Raising a lower bound a few operators at a time: 6 electrons in 6 orbitals of formyl fluoride with the three bonds at C each 16° out of plane

Formyl fluoride (CHFO, SMILES O=CF), with the three bonds at C each 16° out of plane. Bond lengths in Å: O–C 1.17; C–F 1.34; C–H 1.10. We keep 6 electrons in 6 localized RHF/6-31G* orbitals, and freeze the other 18. Filled in the mean field: 1 = σ(C–F), 2 = σ(C–H), 3 = π(O–C). Empty: 4 = π*(O–C), 5 = σ*(C–H), 6 = σ*(C–F).

Let a_p and b_p remove an up and a down electron from orbital p, and E_pq = a_p†a_q + b_p†b_q. Then H = Σ h_pq E_pq + ½ Σ (pq|rs) (E_pq E_rs − δ_qr E_ps) is defined by these rounded integrals, with h_pq = h_qp and (pq|rs) = (qp|rs) = (rs|pq). Any others are set to zero. That can drop small repulsion integrals, apart from their mean field, which we add to h. With that and the rounding, this H is only a model of the active space. Energies are in millihartree.
h11 = −3621, h22 = −3022, h33 = −2599, h44 = −2429, h55 = −2081, h66 = −2419, h12 = −173, h13 = 8, h14 = −17, h15 = −11, h16 = −107, h23 = 37, h24 = −56, h25 = −334, h26 = −69, h34 = 243, h35 = 3, h36 = −1, h45 = 99, h46 = 18, h56 = −19
(11|11) = 945, (11|22) = 402, (11|33) = 349, (11|44) = 433, (11|55) = 396, (11|66) = 704, (22|22) = 712, (22|33) = 369, (22|44) = 445, (22|55) = 643, (22|66) = 453, (33|33) = 596, (33|44) = 539, (33|55) = 363, (33|66) = 418, (44|44) = 565, (44|55) = 429, (44|66) = 490, (55|55) = 636, (55|66) = 442, (66|66) = 645
(12|12) = 10, (14|14) = 12, (15|15) = 14, (16|16) = 173, (23|23) = 15, (24|24) = 36, (25|25) = 157, (26|26) = 28, (34|34) = 160, (35|35) = 11, (36|36) = 13, (45|45) = 23, (46|46) = 29, (56|56) = 28
(11|12) = 27, (11|14) = 17, (11|15) = −34, (11|16) = −142, (11|24) = 14, (11|25) = 82, (11|26) = 49, (11|34) = −81, (11|36) = 12, (11|45) = 20, (11|56) = 50, (22|15) = 30, (22|16) = 72, (22|23) = −13, (22|24) = 28, (22|25) = 29, (22|26) = −11, (22|34) = −95, (22|35) = 15, (22|36) = −11, (22|46) = 19, (33|16) = 60, (33|25) = 71, (33|26) = −10, (33|34) = 86, (33|35) = −18, (33|56) = −33, (44|12) = 11, (44|16) = 67, (44|25) = 103, (44|56) = −18, (55|15) = 28, (55|16) = 66, (55|23) = −12, (55|24) = 22, (55|34) = −81, (55|35) = 13, (55|46) = 14, (66|12) = 19, (66|15) = −17, (66|16) = −18, (66|24) = 10, (66|25) = 107, (66|26) = 24, (66|34) = −75, (66|45) = 19, (66|56) = 15
(12|25) = 16, (12|26) = 14, (12|56) = 10, (13|46) = −10, (14|46) = 13, (15|16) = 26, (16|25) = 31, (16|34) = −22, (16|56) = −21, (23|24) = −22, (23|25) = 15, (23|45) = −14, (24|35) = −13, (24|45) = 24, (24|46) = 13, (25|34) = −36, (25|56) = −10, (26|56) = 22, (34|56) = −12, (35|45) = −13, (36|46) = −15

E₀ is the lowest energy of this finite-basis H for N↑ = 3 up and N↓ = 3 down electrons. Write u_p = a_p†a_p and d_p = b_p†b_p for the occupations. ⟨H⟩ is linear in the moments, the expectation values of normal-ordered products, which make up the reduced density matrices (RDMs). As H is real, we can take the state to be real, so that a product and its adjoint have the same moment. We also average every state over exchanging up and down, so that ⟨d1⟩ = ⟨u1⟩ and so on. Minimizing ⟨H⟩ over all values of the moments that meet a chosen set of necessary conditions is a semidefinite program, and gives a lower bound (the variational 2-RDM method, or bootstrap).

The N-representability conditions that we impose are:
- Sum rules: ⟨(N↑ − 3)X⟩ = ⟨(N↓ − 3)X⟩ = 0, where X is 1, a_p†a_q or b_p†b_q.
- Box bounds: a product of occupations has a moment between 0 and 1, and any other moment is within ±0.5.
- ⟨A†A⟩ ≥ 0 for each single operator A that is a product of one or two creators or annihilators.
- The square O†O has ⟨O†O⟩ ≥ 0 for every real combination O of the operators in a chosen basis, so that their moment matrix ⟨A†B⟩ is positive semidefinite. It has a block for each way of changing N↑ and N↓, up to exchanging them: a†a (with b†b and 1), a†b, aa, ba, a†a†, a†b†, a and a†. Complete blocks give the P (pair), Q (hole pair) and G (particle–hole) conditions.

This H is small enough to diagonalize, so we do that first. To make a trial state, we take the main kets of the exact lowest state, and optimize and round their amplitudes. This trial state, which we don't normalize, gives an upper bound. In its kets, pq creates the singlet pair a_p†b_q† + a_q†b_p†, and pp creates a_p†b_p†.
ψ = 500|11 22 33⟩ − 93|11 22 44⟩ − 45|11 33 55⟩ − 34|22 33 66⟩ − 14|11 22 34⟩ + 11|11 22 45⟩ − 11|11 33 44⟩ − 9|11 23 45⟩ + 9|11 44 55⟩ + 6|11 23 44⟩ − 6|11 33 66⟩ + 6|22 44 66⟩ + 5|11 33 45⟩ − 5|16 25 33⟩ − 5|22 33 56⟩ + 4|11 22 35⟩ + 4|11 22 46⟩ + 4|16 22 34⟩ − 3|11 22 55⟩ + 3|11 25 34⟩ − 3|12 33 55⟩ + 3|33 55 66⟩ − 2|11 25 33⟩ + 2|11 25 44⟩ + 2|11 34 55⟩ − 2|12 33 66⟩ + 2|16 22 33⟩ − 2|22 33 55⟩ + |16 25 44⟩
Its energy is U ≈ −11862.920, and its correlation energy, counted from its first ket, is 62. The orbitals hold 1.99, 1.98, 1.93, 0.07, 0.02 and 0.01 electrons. By the gap we mean U minus the lower bound, and by a gain or loss a rise or fall of the lower bound. We also solve with complete blocks beforehand, and use that bound and E₀ to judge our progress and decide when to stop.

We start from 102 operators, and add 9 by a quick search that, after each solve, takes the candidate with the highest estimated gain per operator. That gives this basis:
Complete blocks: aa, ba, a†a†, a†b†
Block a†a: a1†a6, a2†a5, a4†a3, a5†a2, b1†b6, b2†b5, b3†b4, b5†b2, b6†b1
The bound is then −11883.64.

At each step we look for single operators or small groups that would rule out the current minimizer, and shortlist them, mainly by cheap estimates that use ψ. We try each candidate by solving again, and keep the one that raises the bound most per operator. Those that we show or work through are picked afterwards: the winner, and a sample that favours large gains and violations. Choices are made before rounding, and ties or very near ties are broken arbitrarily. Gains, losses and computed bounds follow from the rounded gaps, so a very small gain or loss shows as zero. Moments, matrix entries, weights and other diagnostics are each rounded from unrounded values, so they can disagree in the last digits, or show as zero when small. Numbers are computed in floating point unless they are called proved. Proved bounds are rounded outwards, and the windows between them come from the printed numbers, as do percentages. By the minimizer we mean the optimal moments, taken near their analytic centre if they aren't unique.

The dual solution is a certificate: it writes ⟨H⟩ as the bound plus nonnegative terms, such as weighted squares. A term's slack is its value in ψ, so the slacks add up to the gap and show where the bound, or ψ, falls short. In a tight certificate, an operator's square can therefore have a large weight only if the operator nearly annihilates ψ. A certificate's split into squares isn't unique, so squares that we quote in different places can come from different splits. If a square averages to −v at the minimizer, forcing it up to zero should raise the bound by about kv²/2, where k is its stiffness. A new operator often gains more than that, since it allows other squares too. One extra solve gives the stiffness of every square: 1/k = gᵀ(∇²Φ)⁻¹g, where g is the gradient of that average with respect to the independent moments, and Φ = −μ Σ log det is the interior-point solver's barrier, summed over the blocks and scalar inequalities, at the central path's point with μ = gap/200.

Step 1. The gap is 20.72. We try 30 candidates, and show 11.
Slack in each block or other part of the certificate, leaving out any that rounds to zero: single operators 0.2, a†a 4.3, aa 1.6, ba 6.2, a†a† 1.4, a†b† 7.0.
(a) The minimizer has ⟨a3†b3†b4a4⟩ = −0.191 (−0.179 in ψ; coefficient 320 in ⟨H⟩, counting every term with this moment) and ⟨a3†b3†b5a4⟩ = 0.005 (0.021 in ψ; coefficient 0 in ⟨H⟩). For A = b3†b4, B = b3†b5, C = a4†a3 and D = a5†a2,
⟨A†A⟩ = ⟨u4⟩ − ⟨u3u4⟩ = 0.0401
⟨A†B⟩ = ⟨a4†a5⟩ − ⟨u3a4†a5⟩ = −0.0063, ⟨B†B⟩ = ⟨u5⟩ − ⟨u3u5⟩ = 0.0059
⟨A†C⟩ = ⟨a3†b3†b4a4⟩ = −0.1907, ⟨B†C⟩ = ⟨a3†b3†b5a4⟩ = 0.005, ⟨C†C⟩ = ⟨u3⟩ − ⟨u3u4⟩ = 0.958
⟨A†D⟩ = ⟨a2†b3†b4a5⟩ = 0.042, ⟨B†D⟩ = ⟨a2†b3†b5a5⟩ = −0.006, ⟨C†D⟩ = −⟨a2†a4†a5a3⟩ = −0.01, ⟨D†D⟩ = ⟨u2⟩ − ⟨u2u5⟩ = 0.98
So O = A + 0.6B + 0.2C − 0.04D has ⟨O†O⟩ = −0.0034, against 0.0023 in ψ.
Adding b3†b5 would give the enlarged matrix the lowest eigenvalue −0.0037, whose eigenvector's square has stiffness 15000, which suggests a gain of 0.10. It gains 0.32.
(b) The minimizer has ⟨a1†b3†b4a6⟩ = 0.08 (0.01 in ψ; coefficient −88 in ⟨H⟩) and ⟨a1†b1†b6a6⟩ = −0.094 (−0.067 in ψ; coefficient 346 in ⟨H⟩). For A = a1†a6, B = b4†b3 and C = b6†b1,
⟨A†A⟩ = ⟨u6⟩ − ⟨u1u6⟩ = 0.0105
⟨A†B⟩ = ⟨a1†b3†b4a6⟩ = 0.079, ⟨B†B⟩ = ⟨u3⟩ − ⟨u3u4⟩ = 0.96
⟨A†C⟩ = ⟨a1†b1†b6a6⟩ = −0.094, ⟨B†C⟩ = −⟨a1†a4†a6a3⟩ = −0.02, ⟨C†C⟩ = ⟨u1⟩ − ⟨u1u6⟩ = 0.99
So O = A − 0.1B + 0.1C has ⟨O†O⟩ = −0.0042, against 0.010 in ψ.
Adding b4†b3 would give eigenvalue −0.0078 and stiffness 85000, so we expect 2.6. It gains 3.79.
Gains from other candidates: u3 → 0.61; u3, a3†a4 and b4†b3 → 4.89; a3†a4 → 1.23; a3†a4 and b4†b3 → 4.20; u5 → 0.25; a6†a1 → 3.54; d4 → 0.32; b5†b1 → 0.51; a4†b4 and a5†b5 → 0.48.
We keep b4†b3, which moves an electron from π(O–C) to π*(O–C).

Step 2. The gap is 16.93. We try 30 candidates, and show 7.
(a) The minimizer has ⟨a3†b3†b4a4⟩ = −0.195 (−0.179 in ψ; coefficient 320 in ⟨H⟩) and ⟨a2†a4†a5a3⟩ = 0.013 (0.006 in ψ; coefficient 88 in ⟨H⟩). For A = b3†b4, B = b2†b5, C = a4†a3 and D = d2,
⟨A†A⟩ = ⟨u4⟩ − ⟨u3u4⟩ = 0.0415
⟨A†B⟩ = −⟨a2†a4†a5a3⟩ = −0.0126, ⟨B†B⟩ = ⟨u5⟩ − ⟨u2u5⟩ = 0.014
⟨A†C⟩ = ⟨a3†b3†b4a4⟩ = −0.1947, ⟨B†C⟩ = ⟨a2†b3†b4a5⟩ = 0.041, ⟨C†C⟩ = ⟨u3⟩ − ⟨u3u4⟩ = 0.956
⟨A†D⟩ = ⟨u2a3†a4⟩ = −0.041, ⟨B†D⟩ = ⟨a2†a5⟩ = −0.012, ⟨C†D⟩ = ⟨d2a3†a4⟩ = −0.037, ⟨D†D⟩ = ⟨u2⟩ = 0.99
So O = A + 0.3B + 0.2C + 0.05D has ⟨O†O⟩ = −0.0022, against 0.0019 in ψ.
Adding d2 would give eigenvalue −0.0030 and stiffness 100000, so we expect 0.45. It gains 0.75.
(b) The minimizer has ⟨a4†b5†b4a5⟩ = 0.008 (0.001 in ψ; coefficient 46 in ⟨H⟩) and ⟨u4d4⟩ = 0.042 (0.034 in ψ). For A = a4†b4, B = a5†b5 and C = a4†b5,
⟨A†A⟩ = ⟨u4⟩ − ⟨u4d4⟩ = 0.000
⟨A†B⟩ = −⟨a4†b5†b4a5⟩ = −0.008, ⟨B†B⟩ = ⟨u5⟩ − ⟨u5d5⟩ = 0.003
⟨A†C⟩ = ⟨a4†a5⟩ − ⟨d4a4†a5⟩ = −0.006, ⟨B†C⟩ = −⟨d5a4†a5⟩ = 0.000, ⟨C†C⟩ = ⟨u5⟩ − ⟨u4d5⟩ = 0.004
So O = A + 0.7B + 0.5C has ⟨O†O⟩ = −0.015, against 0.0029 in ψ.
Adding a4†b4, a4†b5 and a5†b5 would give eigenvalue −0.0085 and stiffness 23000, so we expect 0.83. They gain 1.09.
Gains from other candidates: u3 → 0.68; u4 → 0.63; d4 → 0.57; b5†b1 → 0.70; d5 → 0.24.
We keep d2, which counts the down electrons in σ(C–H).

Step 3. The gap is 16.18. We try 30 candidates, and show 6.
Terms with most slack, taking at most one from each block: the square of a1†a6 + 0.38 b2†b5 + 0.34 a2†a5 − 0.29 b3†b4 + … with weight 798 has 2.2; the square of a2†b2† + 0.4 a2†b4† + 0.4 a4†b2† + 0.4 a3†b3† + … with weight 190 has 1.6; the square of b5a4 + b4a5 + 0.47 b4a2 + 0.47 b2a4 + … with weight 50 has 1.4.
The off-diagonal moments that lower the minimizer's energy most, relative to ψ, are ⟨a1†b1†b6a6⟩ = −0.084 (−0.067 in ψ; coefficient 346 in ⟨H⟩), ⟨a2†b2†b5a5⟩ = −0.107 (−0.089 in ψ; coefficient 314 in ⟨H⟩), ⟨a3†b3†b4a4⟩ = −0.192 (−0.179 in ψ; coefficient 320 in ⟨H⟩) and ⟨a3†a4⟩ = −0.026 (−0.022 in ψ; coefficient 972 in ⟨H⟩).
The minimizer has ⟨u6a2†a5⟩ = −0.005 (0.000 in ψ; coefficient 340 in ⟨H⟩) and ⟨a2†b2†b5a5⟩ = −0.107 (−0.089 in ψ; coefficient 314 in ⟨H⟩). For A = a2†a5, B = u6, C = b5†b2 and D = b4†b3,
⟨A†A⟩ = ⟨u5⟩ − ⟨u2u5⟩ = 0.0139
⟨A†B⟩ = ⟨u6a2†a5⟩ = −0.0048, ⟨B†B⟩ = ⟨u6⟩ = 0.0094
⟨A†C⟩ = ⟨a2†b2†b5a5⟩ = −0.1067, ⟨B†C⟩ = ⟨d6a2†a5⟩ = −0.001, ⟨C†C⟩ = ⟨u2⟩ − ⟨u2u5⟩ = 0.98
⟨A†D⟩ = ⟨a2†b3†b4a5⟩ = 0.041, ⟨B†D⟩ = ⟨d6a3†a4⟩ = −0.003, ⟨C†D⟩ = −⟨a2†a4†a5a3⟩ = −0.01, ⟨D†D⟩ = ⟨u3⟩ − ⟨u3u4⟩ = 0.96
So O = A + 0.4B + 0.1C − 0.04D has ⟨O†O⟩ = −0.0016, against 0.0016 in ψ.
Adding u6 would give eigenvalue −0.0024 and stiffness 42000, so we expect 0.12. It gains 0.29.
Other candidates:
add | lowest eigenvector of the enlarged matrix | eigenvalue −v | eigenvector's square in ψ | k | kv²/2 | gain
u4 | 0.7 a1†a6 − 0.4 b2†b5 − 0.4 a2†a5 − 0.3 u4 + … | −0.0053 | 0.0036 | 16000 | 0.22 | 0.60
a6†a1 | 0.7 b3†b4 − 0.6 b1†b6 − 0.2 a2†a5 − 0.08 a6†a1 + … | −0.0034 | 0.0028 | 61000 | 0.35 | 0.65
b5†b1 | a1†a6 + 0.2 b3†b4 + 0.1 b1†b6 + 0.03 b5†b1 + … | −0.00090 | 0.0014 | 490000 | 0.20 | 0.70
a4†b4, a4†b5, a5†b5 | 0.7 a4†b4 + 0.5 a5†b5 + 0.4 a4†b5 | −0.0082 | 0.0019 | 23000 | 0.77 | 0.97
a4†b4, a5†b5 | 0.7 a4†b4 + 0.7 a5†b5 | −0.0060 | 0.00075 | 18000 | 0.32 | 0.36
We keep b5†b1, which moves an electron from σ(C–F) to σ*(C–H).

Step 4. The gap is 15.48. We try 29 candidates, and show 8.
Slack by part: single operators 0.1, a†a 2.8, aa 1.3, ba 4.9, a†a† 1.1, a†b† 5.3.
(a) The minimizer has ⟨a4†b5†b4a5⟩ = 0.008 (0.001 in ψ; coefficient 46 in ⟨H⟩) and ⟨u4d4⟩ = 0.041 (0.034 in ψ). For A = a4†b4, B = a5†b5 and C = a4†b5,
⟨A†A⟩ = ⟨u4⟩ − ⟨u4d4⟩ = 0.001
⟨A†B⟩ = −⟨a4†b5†b4a5⟩ = −0.008, ⟨B†B⟩ = ⟨u5⟩ − ⟨u5d5⟩ = 0.002
⟨A†C⟩ = ⟨a4†a5⟩ − ⟨d4a4†a5⟩ = −0.007, ⟨B†C⟩ = −⟨d5a4†a5⟩ = 0.000, ⟨C†C⟩ = ⟨u5⟩ − ⟨u4d5⟩ = 0.003
So O = A + 0.7B + 0.6C has ⟨O†O⟩ = −0.017, against 0.0037 in ψ.
Adding a4†b4, a4†b5 and a5†b5 would give eigenvalue −0.0085 and stiffness 23000, so we expect 0.83. They gain 0.98.
(b) The minimizer has ⟨u4a1†a6⟩ = 0.012 (0.000 in ψ; coefficient 216 in ⟨H⟩) and ⟨a1†b1†b6a6⟩ = −0.083 (−0.067 in ψ; coefficient 346 in ⟨H⟩). For A = a1†a6, B = u4, C = b2†b5 and D = b6†b1,
⟨A†A⟩ = ⟨u6⟩ − ⟨u1u6⟩ = 0.0091
⟨A†B⟩ = ⟨u4a1†a6⟩ = 0.0119, ⟨B†B⟩ = ⟨u4⟩ = 0.042
⟨A†C⟩ = ⟨a1†b5†b2a6⟩ = 0.0041, ⟨B†C⟩ = ⟨d4a2†a5⟩ = −0.008, ⟨C†C⟩ = ⟨u5⟩ − ⟨u2u5⟩ = 0.014
⟨A†D⟩ = ⟨a1†b1†b6a6⟩ = −0.083, ⟨B†D⟩ = ⟨d4a1†a6⟩ = 0.004, ⟨C†D⟩ = −⟨a1†a2†a6a5⟩ = −0.019, ⟨D†D⟩ = ⟨u1⟩ − ⟨u1u6⟩ = 0.99
So O = A − 0.3B − 0.3C + 0.1D has ⟨O†O⟩ = −0.0027, against 0.0050 in ψ.
Adding u4 would give eigenvalue −0.0053 and stiffness 16000, so we expect 0.22. It gains 0.58.
Gains from other candidates: a2†a4 → 0.10; u5 → 0.24; b3†b5 → 0.40; d4 → 0.52; b4†b5 → 0.12; d6 → 0.30.
We keep u4, which counts the up electrons in π*(O–C).

Step 5. The gap is 14.90. We try 29 candidates, and show 7.
add | eigenvector | −v | in ψ | k | kv²/2 | gain
u2, d4 | 0.5 u4 − 0.5 d4 − 0.5 u2 + 0.5 d2 + … | −0.011 | 0.0012 | 7200 | 0.44 | 0.62
u3 | 0.7 a1†a6 + 0.4 a2†a5 − 0.4 u3 + 0.4 d2 + … | −0.0053 | 0.0031 | 10000 | 0.14 | 0.31
a3†a4 | 0.7 a3†a4 − 0.6 a1†a6 − 0.2 b2†b5 + 0.2 b4†b3 + … | −0.0031 | 0.0020 | 50000 | 0.24 | 0.37
a6†a1 | 0.7 b3†b4 − 0.6 b1†b6 − 0.2 a2†a5 − 0.08 a6†a1 + … | −0.0031 | 0.0024 | 61000 | 0.29 | 0.50
b3†b5 | 0.7 b3†b4 + 0.5 b3†b5 − 0.4 a1†a6 + 0.1 a4†a3 + … | −0.0038 | 0.0013 | 15000 | 0.11 | 0.31
a2†b5, a4†b3, a5†b2 | a2†b5 − 0.1 a5†b2 + 0.09 a4†b3 | −0.0068 | 0.0056 | 23000 | 0.53 | 0.74
a4†b4, a5†b5 | 0.7 a4†b4 + 0.7 a5†b5 | −0.0061 | 0.00076 | 21000 | 0.39 | 0.38
We keep a6†a1, which moves an electron from σ(C–F) to σ*(C–F).

Step 6. The gap is 14.40. We try 48 candidates, and show 5.
Gains from some candidates: u2 and d4 → 0.65; u3 → 0.30; a3†a6 → 0.05; b3†b5 → 0.35; a4†b4, a4†b5 and a5†b5 → 0.93.
A larger group can help where its members can't. So when progress is slow, we may also add many of a block's operators at once, and repeatedly drop those that the certificate needs least. Of the groups along the way that are small enough for one step (never over 14) and keep over 15% of the gain that the pruning starts with, we take the one that gains most per operator. Blocks that are hardly violated or lack fewer than four operators are left out. A dash means that the operators added gain too little to be worth pruning, or that pruning left no such group.
block | lowest eigenvalue if complete | missing operators | gain from all | group left by pruning | its gain | per operator
a†a | −0.020 | 59 | 7.51 | 1, a2†a4, a3†a4, a3†a5, d3, b4†b2, d4, b5†b3, d5, b5†b6 | 2.98 | 0.30
a†b | −0.031 | 36 | 4.46 | a1†b6, a3†b4, a4†b3, a4†b4, a4†b5, a5†b2 | 1.49 | 0.25
We keep b3†b5, which moves an electron from σ*(C–H) to π(O–C).

Step 7. The gap is 14.05. We try 48 candidates, and show 14.
(a) The minimizer has ⟨u2u4⟩ = 0.040 (0.035 in ψ) and ⟨d3a2†a4⟩ = 0.0018 (−0.0001 in ψ; coefficient 0 in ⟨H⟩). For A = b2†b4, B = u1, C = u3 and D = u4,
⟨A†A⟩ = ⟨u4⟩ − ⟨u2u4⟩ = 0.0009
⟨A†B⟩ = ⟨d1a2†a4⟩ = 0.0007, ⟨B†B⟩ = ⟨u1⟩ = 0.9914
⟨A†C⟩ = ⟨d3a2†a4⟩ = 0.0018, ⟨B†C⟩ = ⟨u1u3⟩ = 0.9591, ⟨C†C⟩ = ⟨u3⟩ = 0.9593
⟨A†D⟩ = ⟨d4a2†a4⟩ = 0.0019, ⟨B†D⟩ = ⟨u1u4⟩ = 0.0367, ⟨C†D⟩ = ⟨u3u4⟩ = 0.0011, ⟨D†D⟩ = ⟨u4⟩ = 0.0408
So O = A + 0.7B − 0.7C − 0.6D has ⟨O†O⟩ = −0.0022, against 0.0053 in ψ.
Adding u1, u3 and b2†b4 would give eigenvalue −0.0091 and stiffness 10000, so we expect 0.41. They gain 1.12, and separately they gain 0.09, 0.29 and 0.34.
(b) The minimizer has ⟨a2†b6†b2a6⟩ = −0.0029 (0.0000 in ψ; coefficient 56 in ⟨H⟩) and ⟨u2⟩ = 0.985 (0.990 in ψ). For A = a2†b2 and B = a6†b6,
⟨A†A⟩ = ⟨u2⟩ − ⟨u2d2⟩ = 0
⟨A†B⟩ = −⟨a2†b6†b2a6⟩ = 0.0029, ⟨B†B⟩ = ⟨u6⟩ − ⟨u6d6⟩ = 0
So O = A − B has ⟨O†O⟩ = −0.0058, against 0.0018 in ψ.
Adding a2†b2 and a6†b6 would give eigenvalue −0.0029 and stiffness 11000, so we expect 0.05. They gain 0.05.
Gains from other candidates: u2, d3 and d5 → 1.02; u2 and d4 → 0.70; u3 → 0.29; u3, u5 and d4 → 0.98; a5†a3 → 0.12; u5 → 0.26; b5†b6 → 0.12; d6 → 0.31; a1†b6, a2†b2 and a3†b3 → 0.36; a1†b6 and a4†b4 → 0.12; a2†b5, a3†b4 and a4†b3 → 0.22; a4†b4 and a5†b5 → 0.37.
We keep u1, u3 and b2†b4.

Step 8. The gap is 12.93. We try 48 candidates, and show 8.
(a) The minimizer has ⟨a2†b3†b5a4⟩ = 0.09 (0.02 in ψ; coefficient −52 in ⟨H⟩). For A = b3†b5, B = b2†b4 and C = a4†a2,
⟨A†A⟩ = ⟨u5⟩ − ⟨u3u5⟩ = 0.005
⟨A†B⟩ = −⟨a2†a5†a4a3⟩ = −0.0003, ⟨B†B⟩ = ⟨u4⟩ − ⟨u2u4⟩ = 0.003
⟨A†C⟩ = ⟨a2†b3†b5a4⟩ = 0.091, ⟨B†C⟩ = ⟨a2†b2†b4a4⟩ = −0.044, ⟨C†C⟩ = ⟨u2⟩ − ⟨u2u4⟩ = 0.95
So O = A − 0.6B − 0.1C has ⟨O†O⟩ = −0.0075, against 0.0062 in ψ.
Adding a4†a2 would give eigenvalue −0.0083 and stiffness 12000, so we expect 0.41. It gains 0.39.
(b) The minimizer has ⟨a2†b3†b5a4⟩ = 0.09 (0.02 in ψ; coefficient −52 in ⟨H⟩). For A = b2†b4 and B = a5†a3,
⟨A†A⟩ = ⟨u4⟩ − ⟨u2u4⟩ = 0.0029
⟨A†B⟩ = ⟨a2†b3†b5a4⟩ = 0.091, ⟨B†B⟩ = ⟨u3⟩ − ⟨u3u5⟩ = 0.95
So O = A − 0.1B has ⟨O†O⟩ = −0.0058, against 0.0075 in ψ.
Adding a5†a3 would give eigenvalue −0.0077 and stiffness 12000, so we expect 0.36. It gains 0.29.
Gains from other candidates: a1†a5 → 0.20; u5 → 0.07; b1†b4 → 0.03; b2†b1 → 0.09; d5 → 0.12; a4†b4 and a5†b5 → 0.29.
We keep a4†a2, which moves an electron from σ(C–H) to π*(O–C).

Step 9. The gap is 12.54. We try 48 candidates, and show 12.
(a) The minimizer has ⟨a2†b3†b5a4⟩ = 0.08 (0.02 in ψ; coefficient −52 in ⟨H⟩). For A = b2†b4, B = b3†b5, C = a4†a2 and D = a5†a3,
⟨A†A⟩ = ⟨u4⟩ − ⟨u2u4⟩ = 0.0064
⟨A†B⟩ = −⟨a2†a5†a4a3⟩ = −0.0004, ⟨B†B⟩ = ⟨u5⟩ − ⟨u3u5⟩ = 0.009
⟨A†C⟩ = ⟨a2†b2†b4a4⟩ = −0.040, ⟨B†C⟩ = ⟨a2†b3†b5a4⟩ = 0.079, ⟨C†C⟩ = ⟨u2⟩ − ⟨u2u4⟩ = 0.95
⟨A†D⟩ = ⟨a2†b3†b5a4⟩ = 0.079, ⟨B†D⟩ = ⟨a3†b3†b5a5⟩ = −0.012, ⟨C†D⟩ = −⟨a2†a5†a4a3⟩ = 0.00, ⟨D†D⟩ = ⟨u3⟩ − ⟨u3u5⟩ = 0.95
So O = A − 0.6B + 0.1C − 0.1D has ⟨O†O⟩ = −0.0056, against 0.011 in ψ.
Adding a5†a3 would give eigenvalue −0.0053 and stiffness 22000, so we expect 0.31. It gains 0.37.
(b) The minimizer has ⟨a3†b6†b3a6⟩ = −0.0026 (0.0000 in ψ; coefficient 26 in ⟨H⟩), ⟨u3u6⟩ = 0.0070 (0.0049 in ψ) and ⟨u6⟩ = 0.0083. For O = a3†a6 + b3†b6,
⟨O†O⟩ = 2[⟨u6⟩ − ⟨u3u6⟩] + 2⟨a3†b6†b3a6⟩ = 0.0026 − 0.0052 = −0.0026, against 0.00053 in ψ.
Adding a3†a6 and b3†b6 would give eigenvalue −0.0077 and stiffness 3500, so we expect 0.10. They gain 0.21, and separately they gain 0.05 and 0.16.
(c) The minimizer has ⟨a4†b5†b4a5⟩ = 0.007 (0.001 in ψ; coefficient 46 in ⟨H⟩) and ⟨u4d4⟩ = 0.039 (0.034 in ψ). For A = a4†b4 and B = a5†b5,
⟨A†A⟩ = ⟨u4⟩ − ⟨u4d4⟩ = 0.001
⟨A†B⟩ = −⟨a4†b5†b4a5⟩ = −0.0067, ⟨B†B⟩ = ⟨u5⟩ − ⟨u5d5⟩ = 0.002
So O = A + 0.9B has ⟨O†O⟩ = −0.0094, against 0.0014 in ψ.
Adding a4†b4 and a5†b5 would give eigenvalue −0.0052 and stiffness 18000, so we expect 0.24. They gain 0.16.
Gains from other candidates: a1†a3 → 0.07; a2†a3 → 0.03; a3†a4 → 0.17; a3†a4 and a5†a6 → 0.64; a3†a6, b2†b1 and b3†b6 → 0.34; b1†b3 → 0.04; b2†b6 → 0.08; b5†b6 → 0.28; d6 → 0.10.
We keep a5†a3, which moves an electron from π(O–C) to σ*(C–H).

In tables, O combines the new operators, and perhaps some already in the basis, so that its square has a negative average at the minimizer.

Steps 10 to 15, showing only what we keep:
step | gap | add | O | ⟨O†O⟩ | in ψ | gain
10 | 12.17 | a3†a4, a5†a6 | a3†a4 − 0.8 a5†a6 + 0.2 b4†b3 | −0.0075 | 0.0056 | 0.63
11 | 11.54 | a1†a5 | a1†a6 + 0.4 a1†a5 + 0.09 b6†b1 + 0.02 a5†a2 + 0.02 b5†b1 + 0.02 b5†b2 | −0.00022 | 0.00090 | 0.30
12 | 11.24 | d5 | a1†a6 + 0.7 d5 − 0.6 u4 − 0.56 u3 + 0.55 d2 + 0.08 b6†b1 | −0.0014 | 0.0023 | 0.21
13 | 11.03 | a5†a4 | b2†b4 − 0.7 b3†b5 + 0.2 a5†a4 + 0.1 a4†a2 − 0.1 b3†b4 − 0.07 a5†a3 | −0.0011 | 0.0090 | 0.22
14 | 10.81 | b3†b6 | b3†b4 + 0.7 b3†b6 + 0.4 b3†b5 + 0.2 a4†a3 − 0.03 a5†a2 | −0.0021 | 0.0023 | 0.19
15 | 10.62 | u6 | (no short one found with round coefficients and a sizeable violation) | – | – | 0.16

At steps 4 and 12 we also tried adding many operators at once and pruning them, but got no better small group. With 18 operators added, the bound is −11873.38 and the gap is 10.46. We stop here, after trying one more step and undoing it, because its best candidate, the constant, a2†a6, a3†a2, a4†a5, b2†b1, b2†b3, b2†b6, d3, d4 and b5†b6, found by adding many operators at once and pruning them, would gain 1.40, which is only 0.14 per operator.

To judge what completing one block would gain, we can add up kv²/2 over the negative eigenvectors that it would have at the last minimizer:
block | lowest eigenvalue | Σ kv²/2 | gain
a†a | −0.012 | 1.4 | 3.57
a†b | −0.019 | 1.5 | 2.71
Completing every block, which gives all of P, Q and G, would leave a gap of 4.05. Adding the T1 and T2 conditions as well, ⟨O†O + OO†⟩ ≥ 0 for every cubic O, would leave 0.562.

To see which of the first 14 choices still matter, we take each out of the final basis in turn:
operators | gain when added | loss if removed now
b4†b3 | 3.79 | 0.67
d2 | 0.75 | 0.40
b5†b1 | 0.70 | 0.41
u4 | 0.58 | 0.45
a6†a1 | 0.50 | 0.62
b3†b5 | 0.35 | 1.06
u1, u3, b2†b4 | 1.12 | 1.78
a4†a2 | 0.39 | 0.76
a5†a3 | 0.37 | 0.36
a3†a4, a5†a6 | 0.63 | 0.73
a1†a5 | 0.30 | 0.40
d5 | 0.21 | 0.36
a5†a4 | 0.22 | 0.17
b3†b6 | 0.19 | 0.20

The sum-of-squares certificate for the conditions that we chose, rounded to rational numbers and verified in exact arithmetic, proves E₀ ≥ −11873.39. These are some of its main squares:
weight | operator | slack
925 | a1†a6 + 0.3 b1†b6 + 0.17 a1†a5 − 0.12 a2†a5 + … | 0.5
623 | a1†b1† − 0.2 a1†b6† − 0.2 a6†b1† + 0.08 a6†b6† + … | 0.3
559 | b2†b5 + 0.47 a2†a5 + 0.29 b1†b6 + 0.14 b2†b4 + … | 0.6
448 | a2†b2† + 0.11 a5†b5† − 0.08 a2†b5† − 0.08 a5†b2† + … | 0.6
395 | b3†b4 + 0.39 a3†a4 + 0.27 u3 + 0.2 b3†b5 + … | 0.4
229 | a3†b3† + 0.34 a3†b4† + 0.34 a4†b3† + 0.18 a4†b4† + … | 0.2
Since a1†a6 puts an electron into the nearly full σ(C–F), it nearly annihilates ψ, and its square averages to only 0.0050 there.
To see why a1†b1† and a6†b6† go together, note that a1†b1†|22 33 66⟩ = a6†b6†|11 22 33⟩. These kets have amplitudes −34 and 500 in ψ, so they cancel in a1†b1† + 0.068 a6†b6†. Its square averages to 0.00023 in ψ, against 0.0048 for a1†b1† alone.
Since b2†b5 takes an electron from the nearly empty σ*(C–H), it nearly annihilates ψ, and its square averages to only 0.0090 there.

With the trial state, we have proved −11873.39 ≤ E₀ ≤ −11862.92, a window of 10.47, or 17% of ψ's correlation energy. Our earlier diagonalization gave E₀ ≈ −11863.45, so the lower bound is off by 9.94 and the upper by 0.53.